Anticommutation bounds for Ising bonds with mixed axes in a field on a sawtooth chain of 5 triangles

With Pauli matrices X, Y, Z on 11 sites, H is the sum of
XᵢXⱼ on i–j = 1–3, 3–4, 5–6, 6–7, 8–9, 9–11
ZᵢZⱼ on i–j = 1–2, 10–11
2YᵢYⱼ on i–j = 2–3, 3–5, 4–5, 5–7, 7–8, 7–9, 9–10
−2Zᵢ on every site
Bound its lowest eigenvalue E₀.

Bounds, including those on the stars' eigenvalues, are rounded outwards (lower ones down, upper ones up). Percentages come from the printed bounds.

The 26 terms alone give E₀ ≥ −8×1 − 18×2 = −44. If strings P anticommute in pairs, (Σ cP)² = Σ c². Split H into such groups, and add up their minima:
  X₁X₃ + 2Y₃Y₅ − 2Z₃ ≥ −3
  X₃X₄ + 2Y₄Y₅ − 2Z₄ ≥ −3
  X₅X₆ + 2Y₅Y₇ − 2Z₅ ≥ −3
  X₆X₇ + 2Y₇Y₉ − 2Z₇ ≥ −3
  X₈X₉ + 2Y₇Y₈ − 2Z₈ ≥ −3
  X₉X₁₁ + 2Y₉Y₁₀ − 2Z₉ ≥ −3
  2Y₂Y₃ − 2Z₂ ≥ −√8
  the 6 terms left, one by one, ≥ −10
So E₀ ≥ −6×3 − 2×1 − √8 − 4×2 ≥ −30.829.

Halving some terms between two groups does better:
  0.5X₁X₃ + Z₁Z₂ + Y₂Y₃ ≥ −1.5
  0.5X₁X₃ − 2Z₁ ≥ −√4.25
  0.5X₃X₄ + 2Y₃Y₅ − 2Z₃ ≥ −√8.25
  0.5X₃X₄ + Y₄Y₅ − 2Z₄ ≥ −√5.25
  0.5X₅X₆ + Y₄Y₅ − 2Z₅ ≥ −√5.25
  0.5X₅X₆ − 2Z₆ ≥ −√4.25
  X₆X₇ + 2Y₅Y₇ − 2Z₇ ≥ −3
  0.5X₈X₉ + 2Y₇Y₈ − 2Z₈ ≥ −√8.25
  0.5X₈X₉ + 2Y₇Y₉ − 2Z₉ ≥ −√8.25
  0.5X₉X₁₁ + Z₁₀Z₁₁ + Y₉Y₁₀ ≥ −1.5
  0.5X₉X₁₁ − 2Z₁₁ ≥ −√4.25
  Y₂Y₃ − 2Z₂ ≥ −√5
  Y₉Y₁₀ − 2Z₁₀ ≥ −√5
So E₀ ≥ −2×1.5 − 3×√4.25 − 3×√8.25 − 2×√5.25 − 3 − 2×√5 ≥ −29.857.

Or split H into stars, each with the field on a site and half of each of its bonds. Their lowest eigenvalues are at least −2.55 for {1,11}, −2.693 for {2,10}, −3.001 for {3,9}, −2.292 for {4,8}, −3.641 for {5,7} and −2.237 for {6}, so E₀ ≥ −30.591.

From above, take a stabilizer state with Z₁ = Z₆ = Z₈ = Z₁₁ = +1 and Y₂Y₃ = Y₃Y₅ = Y₄Y₅ = Y₅Y₇ = Y₇Y₉ = Y₉Y₁₀ = −1. The other 16 terms average 0, as each anticommutes with one of these (X₁X₃ with Z₁, X₃X₄ with Y₂Y₃, X₅X₆ with Z₆, X₆X₇ with Z₆, X₈X₉ with Z₈, X₉X₁₁ with Z₁₁, Z₁Z₂ with Y₂Y₃, Z₁₀Z₁₁ with Y₉Y₁₀, …). So E₀ ≤ −10×2 = −20.

A Lanczos vector on 2048 states certifies E₀ ≤ −24.90515. Relative to that upper bound, the groups are 20% off, the stars 23% and the stabilizer state 20%. A moment bound minimizes ⟨H⟩ requiring only ⟨O†O⟩ ≥ 0, for O in the span of 1 and:
  the 33 single Paulis (96 moments after symmetry): E₀ ≥ −26.761, 7.5% off
  the 26 terms, knowing only which anticommute (Lovász): E₀ ≥ −29.573, 19% off
  the terms, with their true products (157 moments): E₀ ≥ −26.611, 6.8% off
  + all strings on a site or bond (1283 moments, 1 s): E₀ ≥ −24.978, 0.29% off
  + products of touching terms (1625 moments, 3 s): E₀ ≥ −24.952, 0.19% off

Uncertified means of each type of term:
term | Lovász | last relaxation | a ground state
XX | −0.243 | −0.206 | −0.202
ZZ | −0.803 | 0.680 | 0.697
YY | −0.601 | −0.625 | −0.616
Z | 0.823 | 0.742 | 0.748